Quenched free energy of a disordered directed polymer on three lanes

A directed path runs along three lanes, and at each step stays, with weight x, or moves to an adjacent lane. It then gains the weight u, v or w of the lane it is in. Steps are independently of type A with w = 6 or B with w = 1, with probabilities 4/5 and 1/5, and x = 4, u = 2 and v = 2 throughout. Bound γ = lim ⟨ln Z⟩/N = −βf per step.

Bounds are rounded outwards (lower ones down, upper ones up), as are the least and greatest ratios below. Gaps come from the printed numbers.

The state is the lane. From the old state (row) to the new (column), the transfer matrices are A = [8 2 0; 2 8 6; 0 2 24] and B = [8 2 0; 2 8 1; 0 2 4].

By Jensen, averaging Z itself bounds γ from above: (4/5)A + (1/5)B = [8 2 0; 2 8 5; 0 2 20] has the characteristic polynomial λ³ − 36λ² + 370λ − 1120 and top eigenvalue 20.8008, so γ ≤ 3.0350. Multiplying each type's matrix by some c > 0 only adds ⟨ln c⟩ to γ, but can improve this annealed bound (Morita). Annealing shifts the types' frequencies to 0.950 and 0.050, and c = (1, 4) counters that. It gives [64 16 0; 16 64 28; 0 16 112]/5, with eigenvalue 24.12045, and subtracting (1/5) ln 4 leaves γ ≤ 2.9059. Such weights on runs of 2, 3 and 4 steps give 2.90446, 2.90415 and 2.904059. From below, ln Z is convex in the entries' logarithms, so each entry may be replaced by its geometric mean: [8 2 0; 2 8 4.19296; 0 2 16.7719] has eigenvalue 17.6771, and γ ≥ 2.8722.

End the product of matrices with the column e = (1, 4, 4), which doesn't change γ. A step M after the k steps W multiplies Z by a weighted mean of the ratios of WMe's components to We's, whatever came earlier. So the mean logarithms of the least and greatest ratio bound γ.
k = 0: Ae = (16, 58, 104): 29/2 to 26; Be = (16, 38, 24): 6 to 16. So (4/5) ln(29/2) + (1/5) ln 6 ≤ γ ≤ (4/5) ln 26 + (1/5) ln 16, or 2.497 ≤ γ ≤ 3.161.
k = 1: AAe = (244, 1120, 2612): 61/4 to 653/26; ABe = (204, 480, 652): 163/26 to 51/4; BAe = (244, 600, 532): 61/4 to 133/6; BBe = (204, 360, 172): 43/6 to 51/4. So (4/5) ln(61/4) + (4/25) ln(163/26) + (1/25) ln(43/6) ≤ γ ≤ (16/25) ln(653/26) + (1/5) ln(51/4) + (4/25) ln(133/6), or 2.552 ≤ γ ≤ 3.068.
k = 2: AAAe = (4192, 25120, 64928): 1048/61 to 24.858; AABe = (2592, 8160, 16608): 6.358 to 648/61; ABAe = (3152, 8480, 13968): 788/51 to 21.424; ABBe = (2352, 4320, 4848): 7.435 to 196/17; BAAe = (4192, 12060, 12688): 1048/61 to 23.850; BABe = (2592, 4900, 3568): 892/133 to 648/61; BBAe = (3152, 5820, 3328): 788/51 to 832/43; BBBe = (2352, 3460, 1408): 352/43 to 196/17. The unrounded ratios give 2.636 ≤ γ ≤ 3.015.
k = 3: AAAAe = (83776, 598912, 1608512): 19.984 to 24.774; AAABe = (37056, 170112, 414912): 6.390 to 8.840; AABAe = (42176, 157952, 352192): 1318/81 to 21.207; AABBe = (27456, 68352, 124992): 7.526 to 286/27; ABAAe = (57656, 180992, 328632): 18.291 to 23.528; ABABe = (30536, 65792, 95432): 6.832 to 9.688; ABBAe = (36856, 72832, 91512): 15.670 to 18.877; ABBBe = (25736, 40832, 40712): 8.397 to 10.943; BAAAe = (83776, 274272, 309952): 19.984 to 24.429; BAABe = (37056, 87072, 82752): 6.522 to 8.840; BABAe = (42176, 88112, 72832): 1318/81 to 20.413; BABBe = (27456, 44112, 28032): 7.856 to 286/27; BBAAe = (57656, 117552, 74872): 18.291 to 22.498; BBABe = (30536, 47952, 24072): 7.233 to 9.688; BBBAe = (36856, 56192, 24952): 15.670 to 17.722; BBBBe = (25736, 33792, 12552): 8.914 to 10.943. The unrounded ratios give 2.732 ≤ γ ≤ 2.975.

Gaps are relative to the plain annealed bound's excess over the last row's midpoint, 0.131.
k | sequences | γ ≥ | γ ≤ | gap | time
3 | 16 | 2.732 | 2.975 | 185% | <0.01 s
4 | 32 | 2.801 | 2.948 | 112% | <0.01 s
5 | 64 | 2.844 | 2.930 | 66% | <0.01 s
6 | 128 | 2.870 | 2.919 | 37% | <0.01 s
7 | 256 | 2.884 | 2.913 | 22% | <0.01 s
8 | 512 | 2.892 | 2.909 | 13% | <0.01 s
10 | 2,048 | 2.9004 | 2.9057 | 4.0% | 0.02 s
12 | 8,192 | 2.9028 | 2.9046 | 1.4% | 0.05 s
14 | 32,768 | 2.90363 | 2.90419 | 0.43% | 0.2 s
16 | 131,072 | 2.90389 | 2.90408 | 0.15% | 0.7 s
18 | 524,288 | 2.903975 | 2.904035 | 0.046% | 3 s

The periodic chain AABAA grows at 2.8891 per step, below γ. Long pure stretches, with eigenvalues 24.7278 and 10.1687, give 3.0302, above γ.